A particle in a convex heptagon

The vertices are A(0, 0), B(4, 0), C(7, 1), D(7, 3), E(4, 6), F(2, 6) and G(0, 1). Bound the lowest eigenvalue λ of the continuum −∇² with hard walls.

Bounds are rounded outwards (lower ones down, upper ones up), and mean energies are rounded up. Gaps and errors come from the printed bounds.

Each side has a linear function d that vanishes on it, and a point's distance from it is d/|∇d|.

side | function | length | value at (4, 3) | length/distance
AB | d₁ = y | 4 | 3 | 4/3
BC | d₂ = 3y + 4 − x | √10 | 9 | 10/9
CD | d₃ = 7 − x | 2 | 3 | 2/3
DE | d₄ = 10 − x − y | 3√2 | 3 | 2
EF | d₅ = 6 − y | 2 | 3 | 2/3
FG | d₆ = 5x + 2 − 2y | √29 | 16 | 29/16
GA | d₇ = x | 1 | 4 | 1/4

The area is S = 31, the perimeter P = 21.790, and the last column adds up to Q = 7.8403. As 7d₁ + 5d₄ + d₆ = 52, the inradius is R ≤ 52/(7 + 5√2 + √29) ≤ 2.673. With j = 2.4048255… the first zero of J₀, the classical inequalities for convex regions give:

name | inequality | bound
Hersch | λ ≥ (π/2R)² | 0.3453
Makai | λ ≥ (πP/4S)² | 0.3047
Faber–Krahn | λ ≥ πj²/S | 0.5860
Pólya–Szegő | λ ≤ j²Q/2S | 0.7314
Pólya | λ ≤ (πP/2S)² | 1.220

Next, |∇ψ|² = (1/10)(∂xψ + 3∂yψ)² + (1/10)(3∂xψ − ∂yψ)². The longest chords in these directions are 2×(1, 3) (between F and A) and (35/17)×(3, −1) (between C and (14/17, 52/17)). On a chord t×v, the squared derivative along v costs at least π²/t², so λ ≥ π²(1/40 + 289/12250) ≥ 0.4795.

Barta's bound is the infimum of −∇²φ/φ for a positive φ. With φ = d₁^0.8 d₂^0.2 d₃^0.6 d₄^0.5 d₅^0.6 d₆^0.8 d₇^0.2 that ratio is

0.16/d₁² + 1.6/d₂² + 0.24/d₃² + 0.5/d₄² + 0.24/d₅² + 4.64/d₆² + 0.16/d₇² − 0.96/(d₁d₂) + 0.8/(d₁d₄) + 0.96/(d₁d₅) + 2.56/(d₁d₆) − 0.24/(d₂d₃) + 0.4/(d₂d₄) + 0.72/(d₂d₅) + 3.52/(d₂d₆) + 0.08/(d₂d₇) − 0.6/(d₃d₄) + 4.8/(d₃d₆) + 0.24/(d₃d₇) − 0.6/(d₄d₅) + 2.4/(d₄d₆) + 0.2/(d₄d₇) − 1.92/(d₅d₆) − 1.6/(d₆d₇).

Exact Bernstein coefficients on 18 triangles show it to be at least 0.431. At (3.7, 3.1), where d = (3.1, 9.6, 3.3, 3.2, 2.9, 14.3, 3.7), it is 0.4326. This bound is below Faber–Krahn's.

Crouzeix–Raviart elements prove λ₂ ≥ 1.51, so Temple's bound is mean − variance/(1.51 − mean). The trial states are d₁d₂d₃d₄d₅d₆d₇ times a polynomial. The mean energy and variance below belong to the polynomial that is best for Temple, and Rayleigh's upper bound has its own.

degree | terms | mean | variance | Temple | Rayleigh | gap/Rayleigh | time
0 | 1 | 0.68365 | 0.24953 | 0.3816 | 0.68365 | 44% | 5 ms
1 | 3 | 0.7363 | 0.2288 | 0.4405 | 0.6826 | 35% | 6 ms
2 | 6 | 0.7323 | 0.2075 | 0.4654 | 0.6610 | 30% | 7 ms
4 | 15 | 0.7324 | 0.1603 | 0.5262 | 0.6532 | 19% | 10 ms
6 | 28 | 0.73343 | 0.13844 | 0.5551 | 0.6510 | 15% | 20 ms
8 | 45 | 0.73346 | 0.12734 | 0.5694 | 0.65001 | 12% | 40 ms

Lehmann–Goerisch with 846 quintic finite-element functions gives 0.6490311 ≤ λ ≤ 0.6490318. Measured from the latter, Temple's error at degree 8 is about 81 times Rayleigh's. At B, with 161.6°, ψ grows as r^1.11, but these polynomials as r².